The spin of five strongly repelling electrons on a seven-site cluster with 14 bonds

The seven sites have one orbital each, and the 14 bonds are 1–2–…–7, 1–4, 1–6, 2–5, 2–7, 3–6, 3–7, 4–7 and 5–7. The Hamiltonian is H = −t Σ hᵢⱼ + U Σ nᵢ↑nᵢ↓, where hᵢⱼ = Σσ (c†ᵢσ cⱼσ + h.c.) hops along a bond. Here t = −1, so energies are in units of |t|.

This finite Hubbard model holds five electrons, and E(S) is its lowest energy with total spin S. Which spin does the ground state have at large U, and from which U on can that be proved?

Each U that suffices for the proof is rounded up, as are bounds marked ≤. Ratios come from the printed numbers.

The one-electron levels are −3.07665, −1.35041, 0 (three times), 0.35461 and 4.07245. The fully polarized state fills the lowest five, for an energy of −4.4271 at any U. Let T be the hopping, P project on states with no doubly occupied site, and Q = 1 − P. At U = ∞ only PTP is left.

S | multiplets in P | in Q | lowest of T | lowest of PTP
1/2 | 105 | 385 | −8.8541 | −4.94131
3/2 | 84 | 140 | −7.5037 | −4.96939
5/2 | 21 | 0 | −4.4271 | −4.42706

The quartet wins at U = ∞, and since that state feels no repulsion, its energy E* ≈ −4.96939 is an upper bound at every U. For another spin, let γ be the height of PTP above E*, and κ the depth of T below E*, so that Q(H − E*)Q ≥ U − κ. With B = QTP, the Schur complement shows that this spin lies above E* once U > κ + ‖B(PTP − E*)⁻¹B†‖, and more crudely once U > κ + ‖B‖²/γ. For S = 1/2 the crude value is about 3.8847 + 26.19/0.02808. Keeping all of QHQ gives the exact U at which the spin passes E*. Each value is rounded up and verified (0.1 s in all), and covers every larger U. S = 5/2 has no states in Q, and stays above E*.

S | κ | γ | ‖B‖² | U that suffices: crude | with the resolvent | with all of QHQ
1/2 | 3.8847 | 0.02808 | 26.19 | 937 | 323 | 317

So the ground state is a quartet for every U ≥ 317. The crude test asks for 3.0 times that, and the resolvent for 1.02 times. The quartet's own energy is lower at finite U, and an upper bound found at one U holds for all smaller U. Using it in place of E* extends the proof a step at a time.

from U | E(3/2) ≤ | first other spin to reach it | proved down to U
317 | −4.9899 | 1/2 | 183
183 | −5.0049 | 1/2 | 140
140 | −5.0157 | 1/2 | 119
119 | −5.0238 | 1/2 | 108
108 | −5.0293 | 1/2 | 101
101 | −5.0334 | 1/2 | 96
96 | −5.0367 | 1/2 | 92.6

Together these prove S = 3/2 for all U ≥ 92.6, and one more step would gain under 3%. Uncertified values of E(S) − E*, for the spins that depend on U, are:

U | S = 1/2 | S = 3/2
10 | −0.778 | −0.582
20 | −0.398 | −0.309
50 | −0.147 | −0.128
100 | −0.060 | −0.065
200 | −0.016 | −0.033
500 | 0.010 | −0.013
1000 | 0.019 | −0.007

Other electron numbers N < 7 go the same way.

N | E* | other S | κ | γ | ‖B‖² | U with the resolvent | with all of QHQ
2 | −5.1033 (S = 0) | 1 | −0.6762 | 0.6762 | 0.00 | 0 | 0
3 | −6.0766 (S = 1/2) | 3/2 | −1.6495 | 1.6495 | 0.00 | 0 | 0
4 | −5.5956 (S = 0) | 1 | 1.9081 | 0.1332 | 21.43 | 62.7 | 57.5
4 | the same | 2 | −1.1685 | 1.1685 | 0.00 | 0 | 0
6 | −4.0725 (S = 3) | 0 | 4.7816 | 1.0603 | 30.22 | 17.8 | 11.7
6 | the same | 1 | 4.7816 | 0.6161 | 26.24 | 22.6 | 16.6
6 | the same | 2 | 3.4312 | 0.2207 | 18.28 | 32.4 | 28.1